Moment hierarchy for a Kitaev–Heisenberg–Γ-type model on the simplex-decorated hyperoctagon lattice, K = (1, 1, 1, 1), J = −0.3, Γ = 0.2

Spins 1/2 with Pauli matrices σ = (X, Y, Z) sit on the infinite hyperoctagon lattice with every site replaced by a fully connected group of sites, one for each of its bonds. Its 3D cell has 24 sites (A1 to A16, B1 to B8), and A13(−1,0,0) is A13 shifted by (−1,0,0) cells. Each cell's 36 bonds form four symmetry classes:
class 1, K₁ = 1: x-bonds A1–B1, A3–B5, A5–B3, A7–B2, A8–B6, A9–B4, A15–B7, A16–B8; y-bonds A2–B1, A4–B3, A6–B2, A10–B4, A11–B6, A12–B7, A13–B5, A14–B8 (making three-site paths)
class 2, K₂ = 1: z-bonds A1–A2, A3–A13, A4–A5, A6–A7, A8–A11, A9–A10, A12–A15, A14–A16 (making dimers)
class 3, K₃ = 1: x-bonds A2–A4, A6–A14, A10–A12, A11–A13(−1,0,0); y-bonds A1–A3, A5–A8, A7–A9, A15–A16(−1,0,0) (making dimers)
class 4, K₄ = 1: z-bonds B1–B2, B3–B4(0,−1,0), B5–B8(0,0,1), B6–B7(0,−1,1) (making dimers)
H = Σ K σᵞᵢσᵞⱼ + J Σ σᵢ·σⱼ + Γ Σ (σᵅᵢσᵝⱼ + σᵝᵢσᵅⱼ) counts each bond once, with J = −0.3 and Γ = 0.2. Here γ is the bond's own axis, and α and β are the other two. Bound the ground-state energy per site, e.

Bounds and proved ranges are rounded outwards (lower ends down, upper ends up). Gaps and percentages come from the printed numbers.

Let k₁, k₂, k₃, k₄ be the means of ⟨σᵞσᵞ⟩ over each class, c₁, c₂, c₃, c₄ those of ⟨σ·σ⟩ over each class and g₁, g₂, g₃, g₄ those of ⟨σᵅσᵝ + σᵝσᵅ⟩ over each class. Then e = (2/3)k₁ + (1/3)k₂ + (1/3)k₃ + (1/6)k₄ − 0.2 c₁ − 0.1 c₂ − 0.1 c₃ − 0.05 c₄ + (2/15)g₁ + (1/15)g₂ + (1/15)g₃ + (1/30)g₄. A symmetry that permutes the bonds' axes permutes X, Y and Z with them, by a rotation that includes time reversal if the permutation is odd. One bond is diagonal in Bell states, with levels −0.1, −1.3, 0.3, 1.1. Term by term, e ≥ −(3/2) × 1.3 = −1.9500.

Any state bounds e from above. These repeat a unit along the given cell vectors, perhaps with commuting or disjoint gates on top, so that interval arithmetic can evaluate them on the infinite lattice.
optimized unit | repeated by | e ≤
24 unentangled spins | (1,0,0) (0,1,0) (0,0,1) | −0.7 + 10⁻⁶
24 spins with 36 commuting gates exp(−iθSᶻSᶻ), one a bond, in local axes | (1,0,0) (0,1,0) (0,0,1) | −0.8242
two 12-site clusters | (1,0,0) (0,1,0) (0,0,1) | −0.7988
two 12-site clusters joined by five 4-site gates | (1,0,0) (0,1,0) (0,0,1) | −0.8473

The matrix ⟨P†Q⟩ over any list of operators is positive semidefinite in every state. A ground state averaged over symmetries keeps its energy, so entries can be equated under translations and 16 point operations, and many vanish or coincide by spin symmetries and time reversal. Optimizing over the remaining entries, or moments, is a semidefinite program, whose dual certificate is verified in interval arithmetic. Lists are centred on A1 and B1, with 1 included, and reach is the sum of an operator's sites' distances from the centre, in bonds. For example, with A1, B1, A2, A3 as sites 0 to 3, the matrix's real part includes
P \ Q | X₀ | X₁ | X₂ | iZ₀Y₃ | iZ₀Z₁
X₀ | 1 | k₁ | ⟨X₀X₂⟩ | k₃ | ⟨Y₀Z₁⟩
X₁ | k₁ | 1 | ⟨X₁X₂⟩ | 0 | ⟨Z₀Y₁⟩
X₂ | ⟨X₀X₂⟩ | ⟨X₁X₂⟩ | 1 | 0 | 0
iZ₀Y₃ | k₃ | 0 | 0 | 1 | ⟨Z₁Y₃⟩
iZ₀Z₁ | ⟨Y₀Z₁⟩ | ⟨Z₀Y₁⟩ | 0 | ⟨Z₁Y₃⟩ | 1

rung | operators added (how many at each centre) | moments | e ≥ | relative gap to −0.8473 | seconds
1 | X, Y, Z to reach 1 (12+12); H's own bond strings to reach 1 (15+15) | 52 | −0.9799 | 16% | <0.1
2 | X, Y, Z to reach 2 (24+24); H's own bond strings to reach 2 (20+20) | 193 | −0.9680 | 14% | <0.1
3 | other Pauli strings on bonds to reach 2 (16+16) | 277 | −0.9499 | 12% | 0.1
4 | products of spins two steps apart to reach 2 (54+54) | 1150 | −0.9224 | 8.9% | 0.9
5 | three-spin products to reach 2 (81+81) | 1150 | −0.9162 | 8.1% | 1
6 | H's own bond strings to reach 3 (40+40); other Pauli strings on bonds to reach 4 (36+36); products of spins two steps apart to reach 3 (72+72); three-spin products to reach 3 (189+189) | 4193 | −0.8833 | 4.2% | 34
Three-spin products live on connected triples.

Starting from rung 5's −0.9162, each group of operators is either dropped or extended by one shell, and the extensions' gains were used to choose rung 6:
operators | e ≥ if dropped | next reach (how many) | moments | e ≥ if extended
X, Y, Z | −0.9167 | 3 (42+42) | 3049 | −0.9014
H's own bond strings | −0.9164 | 3 (40+40) | 1975 | −0.9094
other Pauli strings on bonds | −0.9163 | 3 (32+32) | 1786 | −0.8983
products of spins two steps apart | −0.9269 | 3 (72+72) | 1636 | −0.9088
three-spin products | −0.9224 | 3 (189+189) | 2851 | −0.8840
Dropping products of spins two steps apart costs most, 0.0107 or 16% of that rung's gap. Of the extensions that were run, that of three-spin products gains most, 0.0322 or 47% of that rung's gap. Adding other Pauli strings on bonds gained 0.0181 at first, but only 0.0001 of that is lost by dropping them now.

Rung 6 raises the −1.9500 found by hand to −0.8833, with a separate certificate that isn't printed. So −0.8833 ≤ e ≤ −0.8473, which is 0.1473 to 0.1833 below the unentangled state's −0.7. Minimizing and maximizing a mean under rung 5 and e ≤ −0.8473 bounds it too.
symmetry-averaged mean | rung 6, uncertified | best trial state | proved range
k₁ | −0.396 | −0.421 | −0.650 to −0.045
k₂ | −0.396 | −0.405 | −0.847 to 0.148
k₃ | −0.626 | −0.506 | not run
k₄ | −0.626 | −0.470 | not run
c₁ | −0.082 | −0.183 | not run
c₂ | −0.082 | −0.175 | not run
c₃ | 0.870 | 0.919 | not run
c₄ | 0.870 | 0.908 | not run
g₁ | −0.224 | −0.295 | not run
g₂ | −0.224 | −0.306 | not run
g₃ | −0.232 | −0.405 | not run
g₄ | −0.232 | −0.440 | −0.882 to 0.404

At other values of Γ, rung 5 and a state with commuting gates, its repeating unit and angles chosen afresh for each row, give these bounds, beside some of the rung's uncertified means:
Γ | e ≥ | e ≤ | relative gap | g₁ | g₂ | g₃ | g₄
−0.4 | −0.9673 | −0.8528 | 13% | 0.31 | 0.31 | 0.14 | 0.14
−0.2 | −0.9113 | −0.7654 | 19% | 0.14 | 0.14 | 0.08 | 0.08
0 | −0.8945 | −0.7239 | 24% | 0.00 | 0.00 | 0.00 | 0.00
0.4 | −1.0035 | −0.9660 | 3.9% | −0.37 | −0.37 | −0.46 | −0.46
0.6 | −1.1475 | −1.1356 | 1.0% | −0.46 | −0.46 | −0.71 | −0.71
1 | −1.5178 | −1.5164 | 0.092% | −0.51 | −0.51 | −0.99 | −0.99